The vorticity at which a superconducting disc nucleates in a uniform field

The linearized Ginzburg–Landau operator H = (−i∇ − A)² acts on the continuum disc r < 1, with ∂ψ/∂r = −2ψ at r = 1. The field is B = 4, so A_φ = 2r. Which angular factor e^(imφ) has the lowest level E, and what is E?

Bounds are rounded outwards (lower ones down, upper ones up). Gaps come from the printed numbers.

The enclosed flux is Φ = 2r² quanta, and sector m has the potential (m − Φ)²/r². Since 0 ≤ Φ ≤ 2, any m < 0 or m > 2 has a higher potential everywhere than the nearer of those two, and can't be lowest. Put x = r² and write the radial function as r^|m| f(x). For f > 0 obeying the boundary conditions, a sector's lowest level lies within the range of Hf/f (Barta). When its numerator and denominator are expanded in x^j(1 − x)^(n − j), with n the larger degree, Hf/f is a weighted mean of the ratios of their coefficients. Numerical solutions suggest separating the sectors at 4.9.

m = 0: Hf = −4x f″ − 4f′ + 4x f, with f′(1) = −f(1).
  f = 6 − 7x + 4x² − x³, f′ = −7 + 8x − 3x²,
  Hf/f = (28 − 40x + 8x² + 16x³ − 4x⁴)/(6 − 7x + 4x² − x³).
The ratios are 28/6 ≈ 4.67, 72/17 ≈ 4.24, 56/19 ≈ 2.95, 24/10 ≈ 2.40, 8/2 ≈ 4.00, all below 4.9.

m = 1: Hf = −4x f″ − 8f′ − (4 − 4x)f, with f′(1) = −(3/2)f(1).
  f = 7 − 8x + 4x² − x³, f′ = −8 + 8x − 3x²,
  Hf/f = (36 − 36x + 20x³ − 4x⁴)/(7 − 8x + 4x² − x³).
The ratios are 36/7 ≈ 5.143, 108/20 ≈ 5.400, 108/22 ≈ 4.909, 56/11 ≈ 5.091, 16/2 ≈ 8.000, all above 4.9.

m = 2: Hf = −4x f″ − 12f′ − (8 − 4x)f, with f′(1) = −2f(1).
  f = 9 − 10x + 3x², f′ = −10 + 6x,
  Hf/f = (48 + 20x − 64x² + 12x³)/(9 − 10x + 3x²).
The ratios are 48/9 ≈ 5.33, 164/17 ≈ 9.65, 120/10 ≈ 12.00, 16/2 ≈ 8.00, all above 4.9.

So the ground state has m = 0. Polynomials fitted to flatten Hf/f about the numerical energies, checked exactly, for it and for m = 1, which lies about 1.54 higher:
degree | E ≥ | E ≤ | m = 1 level ≥ | ≤ | E's gap/splitting | seconds
3 | 3.90 | 4.07 | 5.37 | 5.67 | 0.11 | 0.01
4 | 3.993 | 4.006 | 5.524 | 5.548 | 0.0084 | 0.02
6 | 3.999981 | 4.000017 | 5.536763 | 5.536836 | 2.3e-5 | 0.02
8 | 3.999999973 | 4.000000026 | 5.53679917 | 5.53679929 | 3.4e-8 | 0.03

The candidate sectors' lowest levels are about 4.000 (m = 0), 5.537 (m = 1) and 9.083 (m = 2).

The lowest sector as B is scaled:
factor | m | lower | upper
0.3 | 0 | 2.6936 | 2.6937
0.55 | 0 | 3.0088 | 3.0089
0.85 | 0 | 3.6135 | 3.6136
1 | 0 | 3.9999 | 4.0001
1.1 | 0 | 4.2856 | 4.2857